The ground-state spin of Cr₁₂ as a 12-site fragment of the triangular lattice

All 12 sites are Cr³⁺ (s = 3/2). H = Σ J Sᵢ·Sⱼ over 19 bonds (model values, cm⁻¹):
J = 10 on 1–2, 1–5, 2–5, 2–6, 3–4, 3–7, 3–8, 4–8, 5–6, 5–9, 5–10, 6–7, 6–10, 7–8, 7–11, 8–11, 8–12, 9–10, 11–12
Without diagonalizing, which total spin from 0 to 18 has the least energy E(S)? M is the total Sᶻ.

Bounds are rounded outwards (lower ones down, upper ones up). Differences and the percentage come from the printed bounds.

Lieb–Mattis fails on the loop 1–2–5–1, with its 3 antiferromagnetic bonds. A best collinear state turns 2, 4, 5, 7, 10, 12 down and frustrates 2–5, 3–8, 5–10, 8–11, for an energy −427.5 + 2×90 = −247.5 and |M| = 0.

S(A) sums the spins on the sites A, and a ⊗ b → c gives the sizes of two spins and of their sum. In a coupled state Sᵢ acts as gᵢS(A) (projection theorem), with g = 1 at first. Joining A to B adds the energy K times the product S(A)·S(B), where K = Σ J gᵢgⱼ over the bonds between them:
  Align S(2,5) to 3: g = 1/2, inner bonds 10×2.25 = 22.5.
  Align S(3,8) to 3: g = 1/2, inner bonds 10×2.25 = 22.5.
  Align S(6,9) to 3: g = 1/2.
  Align S(7,12) to 3: g = 1/2.
  S(3,8) with S₄, 3 ⊗ 3/2 → 3/2: product (3.75 − 12 − 3.75)/2 = −6, K = 2×10×(1/2) = 10, energy −60; g scales by (12 − 6)/3.75 = 8/5 and −3/5.
  S(3,4,8) with S(7,12), 3/2 ⊗ 3 → 3/2: product (3.75 − 3.75 − 12)/2 = −6, K = 3×10×(1/2)×(4/5) = 12, energy −72; g scales by (3.75 − 6)/3.75 = −3/5 and 8/5.
  S(3,4,7,8,12) with S₁₀, 3/2 ⊗ 3/2 → 3: product (12 − 3.75 − 3.75)/2 = 2.25, K = 0, energy 0; g scales by 1/2 and 1/2.
  S₁ with S(2,5), 3/2 ⊗ 3 → 3/2: product (3.75 − 3.75 − 12)/2 = −6, K = 2×10×(1/2) = 10, energy −60; g scales by (3.75 − 6)/3.75 = −3/5 and 8/5.
  S(1,2,5) with S(6,9), 3/2 ⊗ 3 → 3/2: product (3.75 − 3.75 − 12)/2 = −6, K = 3×10×(1/2)×(4/5) = 12, energy −72; g scales by (3.75 − 6)/3.75 = −3/5 and 8/5.
  S(1,2,5,6,9) with S₁₁, 3/2 ⊗ 3/2 → 3: product (12 − 3.75 − 3.75)/2 = 2.25, K = 0, energy 0; g scales by 1/2 and 1/2.
  S(1,2,5,6,9,11) with S(3,4,7,8,10,12), 3 ⊗ 3 → 0: product (0 − 12 − 12)/2 = −12, K = 2×10×(−6/25)×(1/2) + 10×(2/5)×(2/5) + 4×10×(2/5)×(1/2) = 7.2, energy −86.4.
So min E ≤ 2×22.5 − 2×60 − 2×72 − 86.4 = −305.4, with S = 0. A matrix-product state certifies E(0) ≤ −323.83. Any sector with a lower bound above that is out.

Split H − 34.5M into solvable pieces, whose minima add up to a lower bound. M′ is a piece's own M:
  5 S₁·S₂ − 14.5M′ is least at 3/2 ⊗ 3/2 → 2: 5×(−0.75) − 14.5×2 = −32.75; likewise S₃·S₄, S₉·S₁₀ and S₁₁·S₁₂
  4.5 S₂·S₆ − 9M′ is least at 3/2 ⊗ 3/2 → 1: 4.5×(−2.75) − 9×1 = −21.375; likewise S₃·S₇, S₆·S₁₀ and S₇·S₁₁
  9 S₆·S₇ − 9.5M′ is least at 3/2 ⊗ 3/2 → 1: 9×(−2.75) − 9.5×1 = −34.25
  5 S₅·S(1,9) − 12.5M′ is least at 3/2 ⊗ 3 → 3/2: 5×(−6) − 12.5×(3/2) = −48.75; likewise S₈·S(4,12)
  0.5 S₆·S(2,7,10) is least at 3/2 ⊗ 9/2 → 3: 0.5×(−8.25) = −4.125; likewise S₇·S(3,6,11)
  2.5 S(1,2,5)² − 7.5M′ is least at spin 1/2: 2.5×0.75 − 7.5×(1/2) = −1.875; likewise S(3,4,8)², S(5,9,10)² and S(8,11,12)²
  2.5 S(2,5,6)² − 3.5M′ is least at spin 1/2: 2.5×0.75 − 3.5×(1/2) = 0.125; likewise S(3,7,8)², S(5,6,10)² and S(7,8,11)²
Bonds in several pieces get their full J: 2×5 = 10 on 1–2, 1–5, 2–5, 5–6; 5 + 4.5 + 0.5 = 10 on 2–6; 9 + 2×0.5 = 10 on 6–7 (and bonds equivalent by symmetry). The pieces' fields total 14.5 + 12.5 + 7.5 = 34.5 on 1, 4, 9, 12; 14.5 + 9 + 7.5 + 3.5 = 34.5 on 2, 3, 10, 11; 12.5 + 2×7.5 + 2×3.5 = 34.5 on 5, 8; 9.5 + 2×9 + 2×3.5 = 34.5 on 6, 7. Subtract the squares' s(s+1) terms, 225. The sum is −4×32.75 − 4×21.375 − 34.25 − 2×48.75 − 2×4.125 − 4×1.875 + 4×0.125 − 225 = −588.5, so at M = S, E(S) ≥ −588.5 + 34.5S. That reaches −323.83 at S ≈ 7.67, and excludes S ≥ 8.

A moment bound minimizes ⟨H⟩ requiring only ⟨O†O⟩ ≥ 0 for spin polynomials O of a given degree (at degree 3, scalars and vectors on connected sites), and that S² acts as S(S+1) in the moments used. Optimality adds two facts about a sector's lowest state: ⟨[H, Sᵢ·Sⱼ×Sₖ]⟩ = 0, and ⟨[O, [H, O]]⟩ ≥ 0 for O = Σ c Sᵢ·Sⱼ. Certified bounds on E(S) (costs are for S = 0), with a dash where one wasn't run:
S | multiplets | degree 1 (19 moments, <0.1 s) ≥ | degree 2 (441, 0.3 s) ≥ | + optimality (441, 0.4 s) ≥ | + degree 3 (1624, 3 s) ≥ | trial ≤
0 | 52,844 | −421.22 | −329.96 | −329.17 | −325.29 | −323.83
1 | 149,226 | −421.22 | −329.03 | −328.21 | −324.71 | −323.50
2 | 220,286 | −420.46 | −325.63 | −324.76 | −320.97 | –
3 | 256,816 | −416.81 | −319.12 | – | – | –
4 | 258,192 | −410.13 | −309.30 | – | – | –
5 | 231,308 | −400.32 | −296.00 | – | – | –
6 | 187,396 | −387.18 | −279.03 | – | – | –
7 | 138,216 | −370.47 | −258.06 | – | – | –
The spins not listed are already excluded.

Degree 1 removes none; degree 2 removes S = 3 to 7; optimality removes none; degree 3 removes S = 2. E(0) is enclosed to 1.46 cm⁻¹ (0.45% of 323.83). The bounds don't decide between S = 0 and 1. The trial energy for S = 1 is 0.33 cm⁻¹ above that for 0, and E(1) is enclosed to 1.21.

Uncertified, symmetrized ⟨Sᵢ·Sⱼ⟩ at S = 0 in the last relaxation (trial state in brackets), for one bond of each symmetry class: −2.80 (−2.83) on 1–2, −2.47 (−2.64) on 1–5, 1.12 (1.52) on 2–5, −2.48 (−2.55) on 2–6, −1.89 (−2.08) on 5–6, −2.26 (−2.20) on 6–7.